Seven quantum particles joined as a network of 16 bonds: bounds from springs

Seven distinguishable particles of mass 1 move in the three-dimensional continuum at zero total momentum. They are bonded along 14, 15, 16, 17, 24, 26, 27, 35, 36, 37, 45, 46, 47, 56, 57, 67, and H = Σpᵢ²/2mᵢ + Σ_bonds v(r), with ħ = 1. Bound the ground-state energy E for v = √r and v = r⁶.

Bounds are rounded outwards (lower ones down, upper ones up), and the constants in their formulas in the safe direction. Percentages come from the printed numbers.

If the kinetic energy is at least Σap², with each p conjugate to its bond, then E is at least the sum of the lowest levels e(a) of ap² + v. The naive split divides each particle's 1/2m equally among its bonds. Any springs kr²/2 on the bonds give a split that wastes nothing: if their ground state has ⟨r²⟩ = (3/2)D on a bond, then a = kD²/2 and p = Σₗ⟨rₗ·r⟩pₗ/⟨r²⟩ (optimized Hall–Post). In the tables D, a and e are rounded down in turn, and sums count each bond of a row. For k = 1 the normal modes' z = ω² solve (z − 7)²(z² − 9z + 17)(z² − 9z + 19) = 0, and are 2.70, 3.38, 5.62, 6.30, 7, 7, so Σω = ΣD ≈ 13.65.
bonds | naive a | D | a
14, 15 | 1/8 + 1/10 = 9/40 | 0.86412 | 0.37335
16, 17 | 1/8 + 1/12 = 5/24 | 0.83982 | 0.35264
24, 35 | 1/6 + 1/10 = 4/15 | 0.92803 | 0.43061
26, 27, 36, 37 | 1/6 + 1/12 = 1/4 | 0.90763 | 0.41189
45 | 1/10 + 1/10 = 1/5 | 0.83200 | 0.34611
46, 47, 56, 57 | 1/10 + 1/12 = 11/60 | 0.79278 | 0.31425
67 | 1/12 + 1/12 = 1/6 | 0.75592 | 0.28570

For v = √r, scaling gives e(a) ≥ 1.83339 a^(1/5). The best springs obey k ∝ 1/D^(3/4), solved by iteration (0.07 s) and rounded.
bond | naive e | e at k = 1 | tuned k | D | a | e
14 (×2) | 1.360 | 1.50549 | 0.9 | 0.90461 | 0.36824 | 1.50134
16 (×2) | 1.339 | 1.48840 | 0.92 | 0.87608 | 0.35305 | 1.48875
24 (×2) | 1.407 | 1.54907 | 0.83 | 0.99875 | 0.41396 | 1.53690
26 (×4) | 1.389 | 1.53536 | 0.85 | 0.97343 | 0.40271 | 1.52845
45 | 1.328 | 1.48285 | 0.93 | 0.86609 | 0.34880 | 1.48514
46 (×4) | 1.305 | 1.45448 | 0.96 | 0.82331 | 0.32536 | 1.46462
67 | 1.281 | 1.42704 | 1 | 0.78206 | 0.30580 | 1.44657
Summing over bonds gives E ≥ 21.597 (naive), 23.95517 (k = 1) and 23.95797 (tuned k). Parabolas α + 0.272 kr²/2 that touch v lie above it, so envelope theory gives Σα + (3/2)Σω ≤ 15.213 + 19.436 × √0.272, and E ≤ 25.350. A Gaussian with variances sD has ⟨H⟩ ≤ 4.8589/s + 19.207 s^(1/4), so E ≤ 24.066 at s = 1.01. Write it as exp(−ρ²/4s). Any function of this hyperradius ρ sees at most −1.0798∇² + 9.4234 √ρ in 18 dimensions, the operator that reproduces those terms, so E ≤ 24.044.
Thus 23.95797 ≤ E ≤ 24.044. Relative to the best upper bound, the three splits fall short by 10%, 0.37% and 0.36%, and the envelope misses by 5.4%. Tuning the springs closes 3% of the gap left at k = 1.

For v = r⁶, scaling gives e(a) ≥ 4.33859 a^(3/4). The best springs obey k ∝ D², solved by iteration (0.07 s) and rounded.
bond | naive e | e at k = 1 | tuned k | D | a | e
14 (×2) | 1.417 | 2.0722 | 0.92 | 0.91403 | 0.38430 | 2.1176
16 (×2) | 1.337 | 1.9853 | 0.88 | 0.89575 | 0.35304 | 1.9870
24 (×2) | 1.609 | 2.3062 | 1 | 0.95250 | 0.45362 | 2.3981
26 (×4) | 1.533 | 2.2306 | 0.97 | 0.93769 | 0.42644 | 2.2895
45 | 1.297 | 1.9577 | 0.87 | 0.89014 | 0.34467 | 1.9516
46 (×4) | 1.215 | 1.8209 | 0.81 | 0.85433 | 0.29560 | 1.7393
67 | 1.131 | 1.6954 | 0.74 | 0.82199 | 0.24999 | 1.5338
Summing over bonds gives E ≥ 22.146 (naive), 32.5865 (k = 1) and 32.6060 (tuned k). Parabolas α + 3.5 kr²/2 that touch v lie below it, so envelope theory gives Σα + (3/2)Σω ≥ −12.120 + 19.428 × √3.5, and E ≥ 24.226. A Gaussian with variances sD has ⟨H⟩ ≤ 4.8572/s + 1233.4 s³, so E ≤ 34.025 at s = 0.19. Functions of its hyperradius see at most −1.0794∇² + 0.15574 ρ⁶ in 18 dimensions, so E ≤ 33.614.
Thus 32.6060 ≤ E ≤ 33.614. Relative to the best upper bound, the three splits fall short by 34%, 3.1% and 3.0%, and the envelope misses by 28%. Tuning the springs closes 2% of the gap left at k = 1.